Temple and Lehmann bounds for the sech well in the s wave

In the continuum in three dimensions, H = −∇² + V(r) (ħ = 1, mass ½), with V(r) = −2 sech(r). Bound the lowest level E with ℓ = 0, using N-term polynomials in r times r e^(−0.6r) or in r² times r e^(−0.15r²) as reduced radial functions. Errors are relative to the binding energy.

Bounds are rounded outwards (lower ones down, upper ones up). Errors and the gap come from the printed numbers.

Temple's bound, E ≥ ⟨H⟩ − σ²/(ρ − ⟨H⟩) with σ² = ⟨H²⟩ − ⟨H⟩², follows from (H − E)(H − ρ) ≥ 0. It needs a ρ above ⟨H⟩ and no higher than the rest of this sector's spectrum. Bargmann's limit on the number of levels, ∫ r max(−V, 0) dr ≈ 3.664, doesn't exclude a second one, but a validated node count does, so ρ = 0. For reference, node counting gives −0.2299512 < E < −0.2299511. The tables give the N-term Ritz upper bound, that state's variance and Temple bound, and Lehmann's lower bound. Brackets give errors from the middle of the node count's interval.

For u = r e^(−0.6r), Hu/u = 1.2/r − 0.36 − 2 sech(r). ⟨1/r⟩ = 3/5 = 0.6 and ⟨sech(r)⟩ ≈ 0.2882343, so ⟨H⟩ ≈ −0.216469. The square is 1.44/r² − 0.864/r + 0.1296 − 4.8 sech(r)/r + 1.44 sech(r) + 4 sech²(r), so ⟨H²⟩ ≈ 1.036800 − 0.518400 + 0.129600 − 1.383341 + 0.415057 + 0.587928 ≈ 0.26764 and σ² ≈ 0.2208. Temple subtracts 0.2208/0.2165 ≈ 1.020.
With u normalized and ru added, the matrices of 1, H and H² are S ≈ [[1, 2.5], [2.5, 8.33333]], H ≈ [[−0.216469, −0.529297], [−0.529297, −0.553319]] and G ≈ [[0.267645, −0.238577], [−0.238577, 1.37542]]. From the unrounded entries, Ritz's equation is λ² − 0.138845λ − 0.0769819 ≈ 0. Lehmann's bound, the best Temple bound in the span, is the root below ρ of det(G − ρH − λ(H − ρS)), here λ² − 4.35459λ − 1.94044 ≈ 0.
N | Ritz | its σ² | its Temple bound | Lehmann
1 | −0.216 (6.1%) | 0.221 | −1.24 (439%) | −1.24 (439%)
2 | −0.216 (6.1%) | 0.239 | −1.33 (478%) | −0.408 (77%)
3 | −0.2208 (4.0%) | 0.1362 | −0.838 (264%) | −0.343 (49%)
4 | −0.2262 (1.6%) | 0.0433 | −0.418 (82%) | −0.253 (10%)
6 | −0.22972 (0.10%) | 0.00173 | −0.2373 (3.2%) | −0.2368 (3.0%)
8 | −0.229897 (0.024%) | 0.00551 | −0.254 (10%) | −0.2349 (2.2%)
At N = 8 (1.6 s), the Ritz state's innermost 1% of probability carries 92% of σ², and its outermost 1% carries under 1%.

For u = r e^(−0.15r²), Hu/u = 0.9 − 0.09r² − 2 sech(r). ⟨r²⟩ = 5 and ⟨sech(r)⟩ ≈ 0.3215387, so ⟨H⟩ ≈ −0.193077. The square is 0.81 − 0.162r² + 0.0081r⁴ − 3.6 sech(r) + 0.36r² sech(r) + 4 sech²(r), so ⟨H²⟩ ≈ 0.810000 − 0.810000 + 0.337500 − 1.157539 + 0.317657 + 0.607005 ≈ 0.104623 and σ² ≈ 0.067344. Temple subtracts 0.067344/0.19308 ≈ 0.3488.
Adding r²u gives S ≈ [[1, 5], [5, 41.6667]], H ≈ [[−0.193077, −1.01476], [−1.01476, 4.97184]] and G ≈ [[0.104623, 0.615012], [0.615012, 13.3545]]. From the unrounded entries, Ritz's equation is λ² − 0.424474λ − 0.119381 ≈ 0. Lehmann's is λ² − 0.407144λ − 0.512113 ≈ 0.
N | Ritz | its σ² | its Temple bound | Lehmann
1 | −0.193 (16%) | 0.0673 | −0.542 (136%) | −0.542 (136%)
2 | −0.193 (16%) | 0.0681 | −0.546 (137%) | −0.541 (135%)
3 | −0.2245 (2.4%) | 0.0174 | −0.303 (32%) | −0.298 (30%)
4 | −0.2245 (2.4%) | 0.01735 | −0.302 (31%) | −0.289 (26%)
6 | −0.2287 (0.54%) | 0.00531 | −0.252 (9.6%) | −0.247 (7.4%)
8 | −0.22963 (0.14%) | 0.00182 | −0.2376 (3.3%) | −0.2357 (2.5%)
At N = 8 (1.8 s), the Ritz state's innermost 1% of probability carries 15% of σ², and its outermost 1% carries 13%.

With ρ = 0, the tables give at best −0.2349 ≤ E ≤ −0.229897, a gap of 2.2%.